¹⁰²Zr in the d5/2–s1/2–d3/2–g7/2 shell model with pairing and quadrupole forces, spin 3

¹⁰²Zr is modelled as twelve neutrons outside an inert ⁹⁰Zr core, in the finite basis of the orbits 1d5/2, 2s1/2, 1d3/2 and 0g7/2 at ε = 0, 1.2, 2 and 2.2 MeV. They interact only through pairing of time-reversed states, with G = 0.2 MeV (so that a J = 0 pair in one orbit gains (j + ½)G), and the force −0.02 MeV·(r₁r₂/b²)² P₂(cos θ₁₂) between distinct nucleons, for oscillator orbitals of length b. Bound E, the lowest of the 1,627 levels with spin I = 3.

Bounds are rounded outwards (lower ones down, upper ones up). Gaps come from the printed numbers, and each set of other percentages is rounded to sum to 100%, counting any unlisted rest.

Some diagonal elements of the interaction V, in MeV:
s1/2–s1/2, J = 0: −0.20
s1/2–d3/2, J = 1, 2: 0.11, 0.02
s1/2–g7/2, J = 3, 4: 0, 0
d3/2–d3/2, J = 0, 2: −0.52, 0.07
d3/2–g7/2, J = 2…5: −0.09, 0.04, 0.04, 0.05
g7/2–g7/2, J = 0, 2, 4, 6: −0.94, −0.07, 0.05, 0.05
Between J = 0 pairs in d5/2, s1/2, d3/2, g7/2, V ≈ [−0.74, −0.54, −0.53, −0.70; −0.54, −0.20, −0.44, −0.40; −0.53, −0.44, −0.52, −0.70; −0.70, −0.40, −0.70, −0.94].

Average over all determinants of (d5/2)⁶ (s1/2)² (d3/2)⁴. Pair counts times means of the unrounded V are 15·(−0.0123) for d5/2–d5/2, 12·0.0560 for d5/2–s1/2, 24·0.0086 for d5/2–d3/2, 1·(−0.2000) for s1/2–s1/2, 8·0.0560 for s1/2–d3/2 and 6·(−0.0263) for d3/2–d3/2. With Σε = 10.4, this centroid, taken without regard to spin, is 11.18.

H is the sum over 66 pairs of V + (ε₁ + ε₂)/11, whose lowest eigenvalues are at least −2.104 (J = 0), −0.148 (J = 2), −0.018 (J = 4), −0.013 (J = 0), 0.016 (J = 2) and 0.023 (J = 1). So E ≥ 66·(−2.104) ≥ −138.87. By Yang's bound one pair state holds at most 12·10/(2·20) = 3 pairs, so filling the multiplets gives E ≥ 3·(−2.104) + 15·(−0.148) + 27·(−0.018) + 3·(−0.013) + 15·0.016 + 3·0.023 ≥ −8.75.

Minimizing ⟨H⟩ over two-body density matrices that obey necessary conditions gives a lower bound. Coupled to good angular momentum, the matrix has 94 entries, with ⟨I²⟩ = 12 (which fixes the spin only on average). D, Q and G require ⟨O†O⟩ ≥ 0 for O = aa, a†a† and a†a, and T1 and T2 require ⟨O†O + OO†⟩ ≥ 0 for a†a†a† and a†a†a, in blocks labelled by the rank of O. Where a row's optimum clearly violates a block not yet imposed, one is named.
conditions | blocks, largest size | E ≥ | gap | violated eigenvalue | time
D | 7, 8 | −77.25 | 7590% | G(1): −11 | 40 ms
DQ | 14, 8 | −22.29 | 2810% | G(1): −3.0 | 60 ms
DG | 15, 13 | 7.40 | 229% | Q(0): −0.25 | 90 ms
DQG | 22, 13 | 7.61 | 210% | T2(7/2): −0.23 | 90 ms
+T1 | 31, 28 | 7.82 | 192% | T2(3/2): −0.092 | 0.2 s
+T2 | 41, 89 | 8.28 | 152% | – | 2 s
From above, diagonalization (9,405 states, 3 s) gives 10.03. So 8.28 ≤ E ≤ 10.03 MeV, with the lower bound from the +T2 row, whose own certificate isn't printed. Gaps to that upper bound are shares of 1.15 MeV, the trial state's gain below the centroid.

In the trial state, the DQG certificate's squares make up its gap of 2.42 MeV (G 83%, D 11%, Q 6%). Of its 8 G blocks, these matter most. Listed, from unrounded values, are the lowest eigenvalue at the DQ optimum, the MeV lost if the block is dropped, its squares' value in the trial state, and the main transitions in its leading square.
block | eigenvalue | loss | value | transitions
(3) | −3.00 | 1.1 | 0.97 | 23% d5/2→d5/2, 16% g7/2→d3/2, 15% d3/2→g7/2
(1) | −3.00 | 0.91 | 0.35 | 63% d5/2→d5/2, 14% g7/2→d5/2, 13% d3/2→d3/2
(2) | −3.00 | 0.19 | 0.38 | 30% s1/2→d5/2, 23% g7/2→d5/2, 14% d3/2→g7/2
(4) | −1.56 | 0.099 | 0.17 | 57% d3/2→d5/2, 17% g7/2→s1/2, 17% g7/2→d5/2
(5) | −1.40 | 0.028 | 0.12 | 25% d3/2→g7/2, 25% g7/2→d5/2, 24% g7/2→d3/2

The orbits' occupations (uncertified), and the number of pairs in the fullest J = 0 state:
optimum | d5/2 | s1/2 | d3/2 | g7/2 | pairs
DQ | 3.59 | 1.00 | 2.00 | 5.41 | 17.81
DQG | 5.52 | 1.28 | 1.71 | 3.49 | 2.38
+T1 | 5.59 | 1.39 | 1.77 | 3.25 | 2.33
+T2 | 5.63 | 1.42 | 1.79 | 3.16 | 2.15
diagonalization | 5.80 | 1.53 | 1.72 | 2.95 | 1.39

The lowest level of each of these spins, with the same H, has these two lower bounds and upper bound:
I | DQG | +T2 | E ≤
0 | 7.41 | 7.97 | 8.01
1 | 7.44 | 7.98 | 10.20
2 | 7.50 | 8.09 | 9.59
3 | 7.61 | 8.28 | 10.03
4 | 7.75 | 8.54 | 9.93
5 | 7.93 | 8.89 | 10.04
6 | 8.16 | 9.32 | 9.94
These figures can't order I = 1 against I = 0. Above the I = 0 level, I = 2 lies at 0.08 to 1.62, I = 4 lies at 0.53 to 1.96 and I = 6 lies at 1.31 to 1.97 MeV, and I = 3 and 5 lie above it too. A mixture of the I = 0 and 6 trial states has the same ⟨I²⟩ as I = 3 and an energy of at most 8.57, so no further positivity condition could lift that spin's bound above that energy.